Intermediate Hamiltonians for the soft-core Coulomb potential

In the continuum in three dimensions, H = −½∇² + V(r) in atomic units, with V(r) = −1/√(r² + 900). Bound the lowest level E with ℓ = 0 and with ℓ = 1, by splitting off a solvable Coulomb Hamiltonian H₀ and projecting the rest on N functions. Errors, in brackets, are relative to the binding energy.

Bounds are rounded outwards (lower ones down, upper ones up), and the Sturmians' κ and Z in the safe direction. Errors come from the printed numbers.

Write H = H₀ + W with W > 0. By Cauchy–Schwarz, W ≥ Σ|i⟩(B⁻¹)ᵢⱼ⟨j| for any N functions, where Bᵢⱼ = ⟨i|1/W|j⟩. Bazley takes H₀'s lowest eigenstates, so the levels are bounded below by those of an N×N matrix, but capped at the first level of H₀ that is left out. Ritz's upper bound uses ⟨i|W|j⟩ in place of B⁻¹. Integrals and eigenvalues are enclosed in interval arithmetic, and errors are measured from the middle of a validated node count's interval. The tables give that matrix's lowest eigenvalue, the cap, and the resulting bounds.

For ℓ = 0, −0.0255622324 < E < −0.0255622323, and the next level is between −0.0182429 and −0.0182428. The base potential −1.05/r leaves W = 1.05/r − 1/√(900 + r²). H₀'s levels begin −0.55125, −441/3200 and −49/800, and its first two reduced radial functions are r e^(−21r/20) and (1 − 21r/40)r e^(−21r/40). In the first, ⟨1/W⟩ ≈ 1.44928, whose inverse 0.689998 replaces ⟨W⟩ ≈ 1.06922. For N = 2, with normalized functions, B ≈ [[1.449279, −0.6016714], [−0.6016714, 6.896597]] and B⁻¹ ≈ [[0.715928, 0.0624589], [0.0624589, 0.150448]].
N | matrix's lowest | cap | lower | Ritz | lower, next level
1 | 0.1387 | −441/3200 | −0.138 (440%) | 0.518 (2130%) | −0.138 (656%)
2 | −0.00973 | −49/800 | −0.0613 (140%) | 0.0019 (107%) | −0.0613 (236%)
3 | −0.02454 | −441/12800 | −0.0345 (35%) | −0.0226 (12%) | −0.0345 (89%)
4 | −0.0256393 | −0.02205 | −0.025640 (0.30%) | −0.025488 (0.29%) | −0.0221 (21%)
6 | −0.0256266 | −9/800 | −0.025627 (0.25%) | −0.025522 (0.16%) | −0.018304 (0.34%)
The cap sets the lower bound on E at N = 1, 2 and 3.

The deeper base −1.5/r, tuned for N = 6, has the levels −9/8, −9/32 and −1/8. In its lowest state, ⟨1/W⟩ ≈ 0.687145, whose inverse 1.45530 replaces ⟨W⟩ ≈ 2.21669. For N = 2, with normalized functions, B ≈ [[0.687145, −0.269358], [−0.269358, 2.97412]] and B⁻¹ ≈ [[1.50886, 0.136654], [0.136654, 0.348610]].
N | matrix's lowest | cap | lower | Ritz | lower, next level
1 | 0.3303 | −9/32 | −0.282 (1000%) | 1.10 (4400%) | −0.282 (1450%)
2 | 0.01652 | −1/8 | −0.1250 (389%) | 0.0375 (247%) | −0.125 (585%)
3 | −0.01855 | −9/128 | −0.0704 (175%) | −0.0148 (42%) | −0.0704 (286%)
4 | −0.024878 | −0.045 | −0.0450 (76%) | −0.0241 (5.7%) | −0.0450 (147%)
6 | −0.0256058 | −9/392 | −0.025606 (0.17%) | −0.025534 (0.11%) | −0.0230 (26%)
The cap sets the lower bound on E at N = 1, 2, 3 and 4.

Bound Coulomb states are not complete, but the Sturmians Sₙ, which are r e^(−κr) times Laguerre polynomials orthonormal in the weight 1/r, are. With a base −Z/r, they make H₀ + ½κ² diagonal, with entries κ(n + 1) − Z for n = 0, 1, …. Projecting W on Sₙ/r then proves E ≥ −½κ² if that diagonal plus B⁻¹ is positive, and no omitted entry is negative. Any Z ≥ 1 keeps W positive, and Z is taken about as large as the omitted entries allow. The Ritz column uses its own κ, at which −½κ² is its result. For N = 1, κ = 0.525 and Z = 1.05 give the entries −0.525 and 0, and B⁻¹ ≈ 0.984771 lifts the first to 0.46. For N = 2, κ = 0.35 and Z = 1.05 give the entries −0.7, −0.35 and 0. Then B ≈ [[1.051401, −0.07950964], [−0.07950964, 1.177944]], and the sum [[0.255992, 0.0645282], [0.0645282, 0.503292]] has determinant 0.12.
N | κ | Z | lower | Sturmian Ritz | time
1 | 0.525 | 1.05 | −0.138 (440%) | −0.0158 (38%) | 0.1 s
2 | 0.35 | 1.05 | −0.0613 (140%) | −0.0231 (9.6%) | 0.3 s
3 | 0.263 | 1.05 | −0.0346 (35%) | −0.02517 (1.5%) | 0.4 s
4 | 0.2261073 | 1.13 | −0.025562256 (0.000093%) | −0.025545 (0.067%) | 0.8 s
From below, four Sturmians beat the best result with six bound states.

For ℓ = 1, −0.0212328971 < E < −0.0212328970, and the next level is between −0.0153839 and −0.0153838. With the base −1.05/r, H₀'s levels begin −441/3200, −49/800 and −441/12800, and its first two reduced radial functions are r²e^(−21r/40) and (1 − 7r/40)r²e^(−7r/20). In the first, ⟨1/W⟩ ≈ 5.54906, whose inverse 0.180211 replaces ⟨W⟩ ≈ 0.242776. For N = 2, with normalized functions, B ≈ [[5.549057, −2.608672], [−2.608672, 19.03603]] and B⁻¹ ≈ [[0.192620, 0.0263964], [0.0263964, 0.0561493]].
N | matrix's lowest | cap | lower | Ritz | lower, next level
1 | 0.04240 | −49/800 | −0.0613 (189%) | 0.105 (595%) | −0.0613 (298%)
2 | −0.01507 | −441/12800 | −0.0345 (62%) | −0.0092 (57%) | −0.0345 (124%)
3 | −0.0211823 | −0.02205 | −0.02205 (3.8%) | −0.02047 (3.6%) | −0.0221 (44%)
4 | −0.02123722 | −49/3200 | −0.0212373 (0.021%) | −0.0212272 (0.027%) | −0.015420 (0.23%)
6 | −0.02123492 | −441/51200 | −0.0212350 (0.0099%) | −0.0212314 (0.0071%) | −0.015396 (0.079%)
The cap sets the lower bound on E at N = 1, 2 and 3.

The deeper base −1.6/r, tuned for N = 6, has the levels −0.32, −32/225 and −0.08. In its lowest state, ⟨1/W⟩ ≈ 2.11895, whose inverse 0.471932 replaces ⟨W⟩ ≈ 0.606880. For N = 2, with normalized functions, B ≈ [[2.11895, −0.840114], [−0.840114, 5.95981]] and B⁻¹ ≈ [[0.499869, 0.0704631], [0.0704631, 0.177723]].
N | matrix's lowest | cap | lower | Ritz | lower, next level
1 | 0.1519 | −32/225 | −0.143 (573%) | 0.287 (1450%) | −0.143 (830%)
2 | 0.00681 | −0.08 | −0.0800 (277%) | 0.0183 (186%) | −0.0800 (420%)
3 | −0.01628 | −0.0512 | −0.0512 (141%) | −0.0138 (35%) | −0.0512 (233%)
4 | −0.020791 | −8/225 | −0.0356 (68%) | −0.02039 (4.0%) | −0.0356 (131%)
6 | −0.021233015 | −0.02 | −0.02123302 (0.00058%) | −0.02123276 (0.00065%) | −0.0200 (30%)
The cap sets the lower bound on E at N = 1, 2, 3 and 4.

With Sturmians, the entries are κ(n + 2) − Z. For N = 1, κ = 0.35 and Z = 1.05 give the entries −0.35 and 0, and B⁻¹ ≈ 0.855766 lifts the first to 0.51. For N = 2, κ = 0.263 and Z = 1.05 give the entries −0.524, −0.261 and 0.002. Then B ≈ [[1.261019, −0.1970752], [−0.1970752, 1.502807]], and the sum [[0.285602, 0.106170], [0.106170, 0.418344]] has determinant 0.11.
N | κ | Z | lower | Sturmian Ritz | time
1 | 0.35 | 1.05 | −0.0613 (189%) | −0.0147 (31%) | 80 ms
2 | 0.263 | 1.05 | −0.0346 (63%) | −0.0198 (6.7%) | 0.2 s
3 | 0.21 | 1.05 | −0.02205 (3.8%) | −0.02108 (0.72%) | 0.4 s
4 | 0.20607253 | 1.23 | −0.021232944 (0.00022%) | −0.0212312 (0.0080%) | 0.5 s
From below, four Sturmians beat the best result with six bound states.